Weighted clusters for the spin-1/2 Heisenberg model on a planar tiling (3³; 3⁴; 3⁶.6), J = (1, 1, 1, 1)

Spins 1/2 sit on an infinite planar tiling with the polygons (3³; 3⁴; 3⁶.6) around its vertices. Its 2D cell has eleven sites (A1 to A6, B1 to B3, C1, C2), and A4(0,1) is A4 shifted by (0,1) cells. Each cell's 30 bonds form four symmetry classes:
class 1, J₁ = 1: A1–A3, A1–A6, A2–A4, A2–A5, A3–A6, A4–A5 (making triangles)
class 2, J₂ = 1: A1–A2, A1–A4(0,1), A2–A6(−1,0), A3–A4(1,0), A3–A5, A5–A6(0,−1) (making hexagons)
class 3, J₃ = 1: A1–C2, A2–C1, A3–C2, A4–C1, A5–C1, A6–C2 (making three-arm stars)
class 4, J₄ = 1: A1–B1, A1–B3(0,1), A2–B1, A2–B2, A3–B1, A3–B2(1,0), A4–B2, A4–B3, A5–B1, A5–B3, A6–B2(1,0), A6–B3(0,1) (making a connected net)
H = Σ J Sᵢ·Sⱼ counts each bond once, with ħ = 1. Bound the ground-state energy per site, e.

Bounds are rounded outwards (lower ones down, upper ones up). Gaps and percentages come from the printed numbers.

Let c₁, c₂, c₃, c₄ be the means of ⟨S·S⟩ over each class. Then e = (6/11)c₁ + (6/11)c₂ + (6/11)c₃ + (12/11)c₄. Adding angular momenta shows 3c₁ ≥ −3/4 on a triangle (A1, A3, A6), c₁ + 2c₃ ≥ −3/4 on a triangle (A1, A6, C2) and c₂ + 2c₄ ≥ −3/4 on a triangle (A1, A2, B1). Multiplying by 1/11, 3/11 and 6/11 and summing gives e ≥ −0.6819.

Any state bounds e from above. These repeat a unit along the given cell vectors, perhaps with commuting or disjoint gates on top, so that interval arithmetic can evaluate them on the infinite lattice.
optimized unit | repeated by | e ≤
22 unentangled spins | (1,0) (1,−2) | −0.2954
eleven spins with 30 commuting gates exp(−iθSᶻSᶻ), one a bond, in local axes | (1,0) (0,1) | −0.4220
one 11-site cluster | (1,0) (0,1) | −0.4506
one 11-site cluster joined by two 4-site gates | (1,0) (0,1) | −0.4644

For Anderson's cluster bound, spread one cell's total couplings, 6 for c₁, 6 for c₂, 6 for c₃ and 12 for c₄, over the matching terms in a cluster, to make an operator W. Averaged over its symmetry copies, ⟨W⟩ = 11e in the ground state, so e ≥ λ/11 for its lowest eigenvalue λ. The weights can be tuned, and other terms added with weights that cancel over equivalent places, since neither changes that average. These are six of 47 clusters tried with tuned weights, each the best trade-off of bound and simplicity in its size range, except V, picked as a weaker contrast:
I, A1 with three of its seven neighbours and three further sites: A1, C2, A3, A6, B2(1,0), A2(1,0), A4(1,0)
II, a class-4 bond with its seven neighbours: A1, B1, A3, C2, A6, A2, A5, B3(0,1), A4(0,1)
III, A1 with its seven neighbours and three further sites: A1, C2, A3, A6, B2(1,0), B1, B3(0,1), A2, A4(0,1), A5, A5(0,1)
IV, C1 with its three neighbours and nine further sites: C1, A2, A4, A5, B1, B2, B3, A1, A3, A1(0,−1), A3(−1,0), A6(−1,0), A6(0,−1)
V, B1 with its four neighbours and eight further sites: B1, A1, A2, A3, A5, C1, C2, A4, A6, B2, B3, B2(1,0), B3(0,1)
VI, a square with twelve of its 13 neighbours: A1, A2, A5, A3, C1, C2, A4, A6, B2, B3, B2(1,0), B3(0,1), A4(1,0), A4(0,1), A6(−1,0), A6(0,−1)

The table has certified lower bounds on e, with the number of free weights in brackets. The gap is from a row's best bound to the best trial state's energy, relative to that energy's magnitude, 0.4644.
cluster | sites | bonds by class | equal weights | tuned weights | added pair terms | added four-site terms | gap | seconds
I | 7 | 4+2+3+4 | −0.6205 | −0.5807 (4) | none free | −0.5789 (8) | 25% | 0.1
II | 9 | 4+3+3+7 | −0.6407 | −0.5411 (13) | −0.5333 (22) | −0.5237 (172) | 13% | 7
III | 11 | 5+4+3+10 | −0.6380 | −0.5319 (8) | −0.5276 (16) | not run | 14% | 0.5
IV | 13 | 6+6+3+12 | −0.6282 | −0.5173 (2) | none free | −0.5145 (5) | 11% | 2
V | 13 | 6+2+6+12 | −0.7012 | −0.5551 (4) | −0.5541 (7) | not run | 19% | 1
VI | 16 | 6+6+6+12 | −0.6467 | −0.5786 (5) | −0.5714 (9) | not run | 23% | 21
On IV, tuned weights close 68% of the gap from −0.6282, added pair terms none and added four-site terms 1.7%. The 13 sites of IV beat the 16 of VI by 0.0569.

Number the sites of IV from 1 to 13. Each row's terms share its weight evenly.
for | terms | equal weight | mean in a ground state of that W | tuned weight
c₁ | 2–3, 2–4, 3–4 | 3 | 0.089 | 6.3
c₁ | 8–9, 10–13, 11–12 | 3 | −0.672 | −0.3
c₂ | 2–8, 2–12, 3–10, 3–11, 4–9, 4–13 | 6 | −0.147 | 6
c₃ | 1–2, 1–3, 1–4 | 6 | −0.339 | 6
c₄ | 2–5, 2–6, 3–6, 3–7, 4–5, 4–7 | 6 | −0.342 | 8.5
c₄ | 5–8, 5–9, 6–11, 6–12, 7–10, 7–13 | 6 | −0.032 | 3.5
Equal weights let c₁ be −0.672 on 8–9 but 0.089 on the equivalent 2–3. Tuning gives these two terms the weights −0.10 and 2.1, and both means become −0.079 in a mixture of the tuned W's lowest states. For total Sᶻ = 1/2, 3/2, 5/2, 7/2, 9/2, W's lowest levels are −5.6921, −5.6628, −5.5344, −5.4068, −3.4992, and no other sector goes below the least of them. With these rounded weights, interval Cholesky factorization proves W ≥ −5.6921, so e ≥ −0.5175. The table's −0.5173 comes from a separate certificate, with the weights tuned to seven decimals.

The best lower bound is the table's entry for IV with added four-site terms, whose certificate isn't printed. So −0.5145 ≤ e ≤ −0.4644, which is 0.1690 to 0.2191 below the unentangled state's −0.2954. Diagonalizing 11 sites with periods (1,0) (0,1) gives an uncertified −0.4970.
uncertified mean | optimum of cluster IV | best trial state | difference × coefficient in e
c₁ | −0.0752 | −0.0684 | 0.0037
c₂ | −0.1746 | −0.0736 | 0.0551
c₃ | −0.2495 | −0.2493 | 0.0001
c₄ | −0.2219 | −0.2301 | −0.0089
The last column adds up to 0.0500, which differs from cluster IV's gap of 0.0501 owing to rounding.

Retuning cluster IV, without added terms, at other values of J₃ gives these bounds, beside its uncertified means:
J₃ | e ≥ | c₁ | c₂ | c₃ | c₄
0.25 | −0.4559 | −0.19 | −0.23 | −0.05 | −0.20
0.5 | −0.4661 | −0.17 | −0.23 | −0.11 | −0.20
0.75 | −0.4861 | −0.12 | −0.19 | −0.20 | −0.22
1.25 | −0.5538 | −0.05 | −0.16 | −0.28 | −0.23
1.5 | −0.5941 | −0.02 | −0.13 | −0.31 | −0.24
2 | −0.6825 | 0.04 | −0.12 | −0.34 | −0.25
Used as a trial state at another J₃, the original ground state has energy e + ((6/11)c₃)(J₃ − 1), which can't be below that row's bound. Since e ≤ −0.4644, J₃ = 2 gives c₃ ≥ (−0.6825 + 0.4644)/(6/11) ≥ −0.400 and J₃ = 0.25 gives c₃ ≤ (−0.4559 + 0.4644)/(−9/22) ≤ −0.020.